Handy–Bessis bounds for the well x⁶ − 0.5x⁵ + 2x⁴ + 2x³ + x

A particle on the whole line has H = p² + V, with V = x⁶ − 0.5x⁵ + 2x⁴ + 2x³ + x and ħ = 2m = 1. Bound the lowest level, E₀.

Bounds, including derived ones, are rounded outwards (lower ones down, upper ones up). Widths come from the printed numbers.

The lowest state has no node, so μₜ = ∫xᵗψ dx are the moments of a positive measure. For a test function h, (H − E)h = R with
  R = −h″ + (x⁶ − 0.5x⁵ + 2x⁴ + 2x³ + x − E)h.
At E = E₀, ∫Rψ dx = 0. Taking h = xᵗ gives
  μₜ₊₆ − 0.5μₜ₊₅ + 2μₜ₊₄ + 2μₜ₊₃ + μₜ₊₁ − Eμₜ − t(t − 1)μₜ₋₂ = 0
With μ₀ = 1, in terms of E, μ₁, μ₂, μ₃, μ₄ and μ₅,
  μ₆ = E − μ₁ − 2μ₃ − 2μ₄ + 0.5μ₅
  μ₇ = 0.5E − 0.5μ₁ + Eμ₁ − μ₂ − μ₃ − 3μ₄ − 1.75μ₅
  μ₈ = 2 − 1.75E + 1.75μ₁ + 0.5Eμ₁ − 0.5μ₂ + Eμ₂ + 2.5μ₃ + 2.5μ₄ − 3.875μ₅
  μ₉ = (16 − 62E + 158μ₁ − 28Eμ₁ + 28μ₂ + 8Eμ₂ + 116μ₃ + 16Eμ₃ + 164μ₄ + 9μ₅)/16

Their Hankel matrix must be positive. For instance,
  μ₄μ₆ − μ₅² = Eμ₄ − μ₁μ₄ − 2μ₃μ₄ − 2μ₄² + 0.5μ₄μ₅ − μ₅² ≥ 0
Where that fails, some h has R > 0, which the integral above forbids at E₀. At E = 0.3,
  h = x⁴ + 2x³ − 4x² − 4x + 9
  h″ = 12x² + 12x − 8
  R = x¹⁰ + 1.5x⁹ − 3x⁸ + 4x⁷ + 7x⁶ − 19.5x⁵ + 11.7x⁴ + 13.4x³ − 14.8x² − 1.8x + 5.3
R is positive, with minimum 1.1 at x ≈ −0.679. As h > 0 too, the local energy E + R/h exceeds E, and E₀ > 0.3 (Barta).
At E = 1.9,
  h = x⁶ + 2x⁵ − 8x⁴ − 10x³ + 28x² + 13x − 31
  h″ = 30x⁴ + 40x³ − 96x² − 60x + 56
  R = x¹² + 1.5x¹¹ − 7x¹⁰ + 21x⁸ − 36x⁷ − 1.4x⁶ + 85.7x⁵ − 60.8x⁴ − 55x³ + 55.8x² + 4.3x + 2.9
R is positive, with minimum 2.8 at x ≈ −0.0367. Here h changes sign at x ≈ −1.43 and 1.26. Kept only where h < 0, so that hR < 0, the test function is a trial state of energy below E, so E₀ < 1.9.
The table has the best bounds found as more moments are used, each with an exactly checked h. Diagonalization guides the search for E. The interval's width is relative to the first excitation energy, E₁ − E₀ ≈ 4.16.

moments up to | matrix size | E₀ | width | seconds
x⁶ | 4 | ≥ −0.8 | — | 0.02
x⁸ | 5 | ≥ −0.8 | — | 0.02
x¹⁰ | 6 | ≥ 0.6 | — | 0.03
x¹² | 7 | [1.02, 1.70] | 0.16 | 0.05
x¹⁴ | 8 | [1.02, 1.45] | 0.10 | 0.05
x¹⁶ | 9 | [1.22, 1.42] | 0.048 | 0.06
x²⁰ | 11 | [1.279, 1.306] | 0.0065 | 0.08
x²⁴ | 13 | [1.2971, 1.3006] | 8.4×10⁻⁴ | 0.1
x²⁸ | 15 | [1.29804, 1.29856] | 1.3×10⁻⁴ | 0.2
x³² | 17 | [1.298196, 1.298263] | 1.6×10⁻⁵ | 0.2
x⁴⁰ | 21 | [1.29824583, 1.2982470] | 2.8×10⁻⁷ | 0.4

Any positive factor may multiply both the measure and the test function, which changes the recursion. With moments up to x¹⁴, and factors scaled to the diagonalized state's size:

factor | E₀ | width
exp(−0.4x²) | [1.19, 1.42] | 0.055
exp(−x²) | [1.255, 1.41] | 0.037
exp(−2x²) | [1.22, 1.346] | 0.030
exp(−0.2x⁴) | [1.276, 1.340] | 0.015
exp(−0.6x⁴) | ≤ 1.38 | —
exp(−1.5x⁴) | ≤ 1.62 | —

With the factor exp(−0.2x⁴),
  R = −h″ + 1.6x³h′ + (0.36x⁶ − 0.5x⁵ + 2x⁴ + 2x³ + 2.4x² + x − E)h
  0.36μₜ₊₆ − 0.5μₜ₊₅ + 2μₜ₊₄ + 2μₜ₊₃ + 0.8(2t + 3)μₜ₊₂ + μₜ₊₁ − Eμₜ − t(t − 1)μₜ₋₂ = 0
At E = 1.27,
  h = x⁸ + 0.4x⁷ − 8x⁶ − 9x⁵ + 36x⁴ + 47x³ − 112x² − 79.8x + 176.2
  h′ = 8x⁷ + 2.8x⁶ − 48x⁵ − 45x⁴ + 144x³ + 141x² − 224x − 79.8
  h″ = 56x⁶ + 16.8x⁵ − 240x⁴ − 180x³ + 432x² + 282x − 224
  R = 0.36x¹⁴ − 0.356x¹³ − 1.08x¹² + 3.56x¹¹ + 17.46x¹⁰ − 28.64x⁹ − 106.69x⁸ + 91.164x⁷ + 235.292x⁶ − 102.67x⁵ − 193.12x⁴ + 41.51x³ + 53.32x² − 4.454x + 0.226
R is positive, with minimum 0.14 at x ≈ 0.0404. Also h > 0, so E₀ > 1.27.
At E = 1.36,
  h = x⁶ + 2x⁵ − 7x⁴ − 11x³ + 25.3x² + 19x − 40
  h′ = 6x⁵ + 10x⁴ − 28x³ − 33x² + 50.6x + 19
  h″ = 30x⁴ + 40x³ − 84x² − 66x + 50.6
  R = 0.36x¹² + 0.22x¹¹ − 1.52x¹⁰ + 5.54x⁹ + 16.608x⁸ − 20.01x⁷ − 56.26x⁶ + 19.68x⁵ + 68.2x⁴ − 3.74x³ − 27.408x² + 0.16x + 3.8
R is positive, with minimum 0.10 at x ≈ −0.596. Here h changes sign at x ≈ −2.04 and 1.52, so E₀ < 1.36.

moments up to | E₀ with this factor | width | seconds
x⁶ | ≥ −0.2 | — | 0.02
x⁸ | [−0.2, 4.3] | 1.1 | 0.03
x¹⁰ | [1.15, 2.8] | 0.40 | 0.04
x¹² | [1.15, 1.344] | 0.047 | 0.04
x¹⁴ | [1.276, 1.340] | 0.015 | 0.05
x¹⁶ | [1.283, 1.306] | 0.0055 | 0.06
x²⁰ | [1.2971, 1.2988] | 4.1×10⁻⁴ | 0.09
x²⁴ | [1.29818, 1.298288] | 2.6×10⁻⁵ | 0.1
x²⁸ | [1.2982423, 1.2982495] | 1.7×10⁻⁶ | 0.2
x³² | [1.29824603, 1.29824651] | 1.2×10⁻⁷ | 0.3

Perturbation theory about the oscillator 4x², whose lowest state is exp(−x²), multiplies that state by 1 + h₁ + h₂ + …, with
  h₁ = (−840x + 375x² − 240x³ − 390x⁴ + 48x⁵ − 80x⁶)/1920
Its partial sums, of the terms as rounded, compare with the best bounds on E₀ as follows.

order | energy term | sum | (sum − nearer bound)/(E₁ − E₀)
0 and 1 | 103/64 ≈ 1.609 | 1.609 | 0.075
2 | −1057/2048 ≈ −0.516 | 1.093 | −0.049
3 | ≈ 1.144 | 2.237 | 0.23
4 | ≈ −7.217 | −4.980 | −1.5
5 | ≈ 70.522 | 65.542 | 15

Let E* be the lowest level for V = x⁶ − 0.5x⁵ + 2x⁴ + 2x³ + 0.5x. With test functions exp(−0.2x⁴) h,
  R = −h″ + 1.6x³h′ + (0.36x⁶ − 0.5x⁵ + 2x⁴ + 2x³ + 2.4x² + 0.5x − E)h
  0.36μₜ₊₆ − 0.5μₜ₊₅ + 2μₜ₊₄ + 2μₜ₊₃ + 0.8(2t + 3)μₜ₊₂ + 0.5μₜ₊₁ − Eμₜ − t(t − 1)μₜ₋₂ = 0
  μ₆ = (50E − 25μ₁ − 120μ₂ − 100μ₃ − 100μ₄ + 25μ₅)/18
  μ₇ = (1250E − 625μ₁ + 900Eμ₁ − 3450μ₂ − 6100μ₃ − 4300μ₄ − 1175μ₅)/324
  μ₈ = (32400 − 58750E + 29375μ₁ + 22500Eμ₁ + 129750μ₂ + 16200Eμ₂ + 19400μ₃ − 18220μ₄ − 106775μ₅)/5832
At E = 1.2,
  h = x⁴ + 0.8x³ − 4x² − 1.7x + 6.6
  h′ = 4x³ + 2.4x² − 8x − 1.7
  h″ = 12x² + 4.8x − 8
  R = 0.36x¹⁰ − 0.212x⁹ + 0.16x⁸ + 4.988x⁷ + 5.626x⁶ − 8.44x⁵ − 13.4x⁴ + 3.44x³ + 7.79x² + 0.54x + 0.08
R is positive, with minimum 0.070 at x ≈ −0.0357. Also h > 0, so E* > 1.2.
At E = 1.5,
  h = x⁶ + x⁵ − 7x⁴ − 6x³ + 23x² + 11x − 32.7
  h′ = 6x⁵ + 5x⁴ − 28x³ − 18x² + 46x + 11
  h″ = 30x⁴ + 20x³ − 84x² − 36x + 46
  R = 0.36x¹² − 0.14x¹¹ − 1.02x¹⁰ + 5.34x⁹ + 11.28x⁸ − 22.64x⁷ − 45.872x⁶ + 36.15x⁵ + 62.9x⁴ − 20.9x³ − 23.48x² + 3.15x + 3.05
R is positive, with minimum 0.28 at x ≈ 0.547. Here h changes sign at x ≈ −1.85 and 1.57, so E* < 1.5.
Moments up to x³² put E* in [1.39926789, 1.39926847], and E* − E₀ in [0.10102138, 0.10102244].